Zero-point isotope shift between ¹⁰B¹²C and ¹¹B¹²C

The ⁴Σ⁻ state of ¹⁰B¹²C, not rotating and with electron spin ignored, is modelled in cm⁻¹ on the whole line by

H = −12.3536 d²/dx² + V, V = 30230y² + 600y³ + 500y⁴ − 600y⁵, y = 1 − e⁻ˣ < 1.

Here x = 2(r − 1.483) for a bond length r in Å, and the reduced mass 5.45839 u gives the kinetic coefficient K = 12.3536. V was fitted to B3LYP/def2-TZVPP energies from 1.25 to 1.94 Å (rms error 10 cm⁻¹ about its unrounded minimum) and made to keep a single well outside that range; the rounded numbers define H.

For ¹¹B¹²C (reduced mass 5.74166 u) V is the same and K = 11.7441. With E(K) the lowest eigenvalue, bound Δ = E(12.3536) − E(11.7441), and the rms spread of r in ¹⁰B¹²C. All claims are about this model, not about experiment.

Bounds, including derived ones and any figure marked "at least", are rounded outwards (lower ones down, upper ones up). Percentages of Δ come from the printed bounds, and ⟨V⟩ is the printed upper bound less the kinetic energy.

Sturm's theorem gives V ≥ 30132(y + 0.00015)² − 0.19, a Morse curve, so at each K used below

E(K) ≥ 1.00015√(30132K) − K/4 − 0.19.

This is 606.92 for ¹⁰B¹²C and 591.83 for ¹¹B¹²C. The state exp(−px − be⁻ˣ) has kinetic energy Kp/2. For ¹⁰B¹²C, p = 49.01 and b = 49.5 give 302.72497 and ⟨V⟩ ≈ 305.50592, so E ≤ 608.23089, with energy variance 1.937. For ¹¹B¹²C, p = 50.31 and b = 50.8 give 295.42284 and ⟨V⟩ ≈ 297.68400, so E ≤ 593.10684, with energy variance 2.445. From V ≥ 30000y², the next levels are at least 1798 and 1754. Temple's inequality subtracts 1.937/1189.8 and 2.445/1160.9, leaving the lower bounds 608.22925 and 593.10472.

Subtracting gives 13.8 ≤ Δ ≤ 16.5 with the Morse bound. But H is linear in K, so E(K) is concave, and the slope Δ/0.6095 lies between those of chords reaching a distance h further out on either side, to fictitious masses. Errors in E are then multiplied by 0.6095/h, while curvature costs more as h grows. With h = 2, the Morse formula gives E(14.3536) ≥ 653.96 and E(9.7441) ≥ 539.31, so

(653.96 − 608.23089)/2 ≤ Δ/0.6095 ≤ (593.10684 − 539.31)/2, or 13.9 ≤ Δ ≤ 16.4.

The table repeats this with three grades of bound on E, each also calculated at the fictitious masses. The last multiplies the trial state by a sextic in y (4 ms per mass), which gives [608.230248, 608.230249] and [593.106044, 593.106045] for the two real ones.

Δ from | Morse | Temple | Temple, 7 functions
subtraction | [13.8, 16.5] | [15.1224, 15.1262] | [15.124203, 15.124205]
h = 6 | [13.2, 18.2] | [13.4, 18.1] | [13.4, 18.1]
h = 2 | [13.9, 16.4] | [14.3, 16.1] | [14.3, 16.1]
h = 0.5 | [13.1, 17.1] | [14.78, 15.50] | [14.78, 15.49]
h = 0.1 | [6, 24] | [14.89, 15.37] | [14.90, 15.36]
h = 0.02 | [−26, 55] | [14.87, 15.38] | [14.92, 15.33]

With the Morse bound, chords at h = 2 narrow the width from 18% of Δ to 17%. With Temple's, subtraction (0.025% of Δ) beats the best chords (3.2%, at h = 0.1). With 7 functions, subtraction (1.3×10⁻⁵% of Δ) beats the best chords (2.7%, at h = 0.02). The table's best ends give 15.124203 ≤ Δ ≤ 15.124205 cm⁻¹. The harmonic rule √30230·(√12.3536 − √11.7441) = 15.2660 is too high by at least 0.14; less the Morse term 0.6095/4 it is 15.1136, too low by at least 0.010.

The slope dE/dK is ⟨−d²/dx²⟩. Chords to K = 12.3536 ± 0.01, with 11 functions, put it between 24.4962 and 24.5063, so Heisenberg's inequality gives Var x ≥ 1/(4·24.5063). In the other direction, the sum rule Σₙ(Eₙ − E₀)|x₀ₙ|² = 12.3536 gives Var x ≤ 12.3536/(E₁ − E₀). From V ≥ 30200(y + 0.0006)² − 3, E₂ ≥ 2975, and Lehmann's method with 10 functions proves E₁ − E₀ ≥ 1198.78. Dividing by the scale 2 Å⁻¹, the rms spread of r in ¹⁰B¹²C lies in [5.050, 5.076] pm. A grid solution has 5.063 pm, with 0.99% of the sum rule beyond n = 1 (both uncertified). The harmonic value 5.0268 pm is too low by at least 0.023 pm.

Gaps and ratios use the printed bounds unless stated. Intermediate decimals and uncertified values are each rounded from full precision.